Seven quantum particles joined as a network of 11 bonds: bounds from springs

Seven distinguishable particles of mass 1 move in the three-dimensional continuum at zero total momentum. They are bonded along 12, 14, 15, 23, 27, 34, 35, 45, 46, 56, 67, and H = Σpᵢ²/2mᵢ + Σ_bonds v(r), with ħ = 1. Bound the ground-state energy E for v = −1/r and v = r⁶.

Bounds are rounded outwards (lower ones down, upper ones up), and the constants in their formulas in the safe direction. Percentages come from the printed numbers.

If the kinetic energy is at least Σap², with each p conjugate to its bond, then E is at least the sum of the lowest levels e(a) of ap² + v. The naive split divides each particle's 1/2m equally among its bonds. Any springs kr²/2 on the bonds give a split that wastes nothing: if their ground state has ⟨r²⟩ = (3/2)D on a bond, then a = kD²/2 and p = Σₗ⟨rₗ·r⟩pₗ/⟨r²⟩ (optimized Hall–Post). In the tables D, a and e are rounded down in turn, and sums count each bond of a row. For k = 1 the normal modes' z = ω² solve (z − 3)(z − 5)(z² − 6z + 7)(z² − 8z + 13) = 0, and are 1.59, 2.27, 3, 4.41, 5, 5.73, so Σω = ΣD ≈ 11.23.
bonds | naive a | D | a
12, 23 | 1/6 + 1/6 = 1/3 | 1.06101 | 0.56287
14, 15, 34, 35 | 1/6 + 1/8 = 7/24 | 0.98202 | 0.48218
27 | 1/6 + 1/4 = 5/12 | 1.14605 | 0.65671
45 | 1/8 + 1/8 = 1/4 | 0.89442 | 0.39999
46, 56 | 1/8 + 1/6 = 7/24 | 0.99594 | 0.49594
67 | 1/6 + 1/4 = 5/12 | 1.14605 | 0.65671

For v = −1/r, scaling gives e(a) = −0.25/a. The best springs obey k ∝ 1/D^(3/2), solved by iteration (0.06 s) and rounded.
bond | naive e | e at k = 1 | tuned k | D | a | e
12 (×2) | −0.7500 | −0.4442 | 0.6 | 1.3437 | 0.5416 | −0.4616
14 (×4) | −0.8572 | −0.5185 | 0.81 | 1.1032 | 0.4929 | −0.5073
27 | −0.6000 | −0.3807 | 0.43 | 1.6717 | 0.6008 | −0.4162
45 | −1.0000 | −0.6251 | 1 | 0.9556 | 0.4565 | −0.5477
46 (×2) | −0.8572 | −0.5041 | 0.76 | 1.1503 | 0.5028 | −0.4973
67 | −0.6000 | −0.3807 | 0.45 | 1.6369 | 0.6028 | −0.4148
Summing over bonds gives E ≥ −8.8432 (naive), −5.3571 (k = 1) and −5.3257 (tuned k). Parabolas α + 0.114 kr²/2 that touch v lie above it, so envelope theory gives Σα + (3/2)Σω ≤ −7.0999 + 14.0199 × √0.114, and E ≤ −2.3662. A Gaussian with variances sD has ⟨H⟩ ≤ 3.5050/s − 7.9599/√s, so E ≤ −4.5192 at s = 0.776. Write it as exp(−ρ²/4s). Any function of this hyperradius ρ sees at most −0.77889∇² − 32.340/ρ in 18 dimensions, the operator that reproduces those terms, so E ≤ −4.6462.
Thus −5.3257 ≤ E ≤ −4.6462. Relative to the best upper bound, the three splits fall short by 90%, 15% and 15%, and the envelope misses by 49%. Tuning the springs closes 4% of the gap left at k = 1.

For v = r⁶, scaling gives e(a) ≥ 4.33859 a^(3/4). The best springs obey k ∝ D², solved by iteration (0.06 s) and rounded.
bond | naive e | e at k = 1 | tuned k | D | a | e
12 (×2) | 1.903 | 2.8193 | 0.92 | 1.11182 | 0.56862 | 2.8409
14 (×4) | 1.721 | 2.5104 | 0.85 | 1.06507 | 0.48210 | 2.5101
27 | 2.250 | 3.1650 | 1 | 1.15766 | 0.67008 | 3.2132
45 | 1.533 | 2.1821 | 0.74 | 0.99503 | 0.36633 | 2.0429
46 (×2) | 1.721 | 2.5640 | 0.86 | 1.07336 | 0.49540 | 2.5619
67 | 2.250 | 3.1650 | 1 | 1.16082 | 0.67375 | 3.2264
Summing over bonds gives E ≥ 20.165 (naive), 29.3203 (k = 1) and 29.3285 (tuned k). Parabolas α + 4.25 kr²/2 that touch v lie below it, so envelope theory gives Σα + (3/2)Σω ≥ −10.888 + 15.852 × √4.25, and E ≥ 21.791. A Gaussian with variances sD has ⟨H⟩ ≤ 3.9631/s + 1486.4 s³, so E ≤ 30.605 at s = 0.173. Functions of its hyperradius see at most −0.88069∇² + 0.18768 ρ⁶ in 18 dimensions, so E ≤ 30.234.
Thus 29.3285 ≤ E ≤ 30.234. Relative to the best upper bound, the three splits fall short by 33%, 3.0% and 3.0%, and the envelope misses by 28%. Tuning the springs closes under 1% of the gap left at k = 1.